Bounding H² instead of H: a compass model on a square

Each site has a spin ½ with Pauli matrices X, Y, Z, and a string is a product of these. Enclose the lowest eigenvalue E₀ of
  (a) H = −4Z₁Z₂ − X₁X₄ − 3X₂X₃ − 3Z₃Z₄
  (b) H = 2Z₁Z₂ + 2X₁X₄ + 2X₂X₃ + Z₃Z₄

Bounds are rounded outwards (lower ones down, upper ones up). Percentages come from the rounded numbers as printed.

(a) A sum Σ aP of mutually anticommuting strings squares to Σ a², so it is at least −√(Σ a²). Splitting the terms into such groups,
  −4Z₁Z₂ − 3X₂X₃ ≥ −√(16 + 9) = −5
  −X₁X₄ − 3Z₃Z₄ ≥ −√(1 + 9) = −√10
and E₀ ≥ −5 − √10 ≥ −8.1623.

In H², only commuting pairs leave cross terms:
  2(−4Z₁Z₂)(−3Z₃Z₄) = 24Z₁Z₂Z₃Z₄
  2(−X₁X₄)(−3X₂X₃) = 6X₁X₂X₃X₄
So H² = 35 + 24Z₁Z₂Z₃Z₄ + 6X₁X₂X₃X₄.

Grouping again,
  6X₁X₂X₃X₄ + 24Z₁Z₂Z₃Z₄ ≤ 30 (term by term)
Thus H² ≤ 65 and E₀ ≥ −√65 ≥ −8.0623.

For an upper bound, take these blocks side by side (unnormalized, with Z = 1 on ↑):
  |↑↑⟩ on sites 1 and 4, with ⟨Z₁⟩ = ⟨Z₄⟩ = 1, ⟨X₁X₄⟩ = 0
  5|↑↑⟩ + |↓↓⟩ on sites 2 and 3, with ⟨Z₂⟩ = ⟨Z₃⟩ = 12/13, ⟨X₂X₃⟩ = 5/13
A term's mean is the product of its parts' means in the blocks. This gives ⟨H⟩ = −4·(12/13) − 3·(5/13) − 3·(12/13) = −99/13 ≤ −7.6153.

Hence −8.0623 ≤ E₀ ≤ −7.6153, a gap of 5.9% of the trial energy's depth below the spectrum's mean (at 0). Numerically (uncertified) E₀ ≈ −8.06226, so the upper bound has all of the slack, but for rounding.

(b) Grouping the terms,
  2Z₁Z₂ + 2X₂X₃ ≥ −√(4 + 4) = −2√2
  2X₁X₄ + Z₃Z₄ ≥ −√(4 + 1) = −√5
and E₀ ≥ −2√2 − √5 ≥ −5.0645.

The cross terms are
  2(2Z₁Z₂)(Z₃Z₄) = 4Z₁Z₂Z₃Z₄
  2(2X₁X₄)(2X₂X₃) = 8X₁X₂X₃X₄
So H² = 13 + 4Z₁Z₂Z₃Z₄ + 8X₁X₂X₃X₄.

Grouping again,
  8X₁X₂X₃X₄ + 4Z₁Z₂Z₃Z₄ ≤ 12 (term by term)
Thus H² ≤ 25 and E₀ ≥ −5.

For an upper bound, take these blocks side by side:
  3|↑↑⟩ − 5|↑↓⟩ + 5|↓↑⟩ − 3|↓↓⟩ on sites 1 and 2, with ⟨X₁⟩ = 15/17, ⟨X₂⟩ = −15/17, ⟨Z₁Z₂⟩ = −8/17
  3|↑↑⟩ − 4|↑↓⟩ + 4|↓↑⟩ − 3|↓↓⟩ on sites 3 and 4, with ⟨X₃⟩ = 24/25, ⟨X₄⟩ = −24/25, ⟨Z₃Z₄⟩ = −7/25
This gives ⟨H⟩ = 2·(−8/17) + 2·(15/17)·(−24/25) + 2·(−15/17)·(24/25) − 7/25 = −1959/425 ≤ −4.6094.

Hence −5 ≤ E₀ ≤ −4.6094, a gap of 8.5% of the trial energy's depth below the spectrum's mean (at 0). Numerically E₀ ≈ −5.0000, so the upper bound has all of the slack.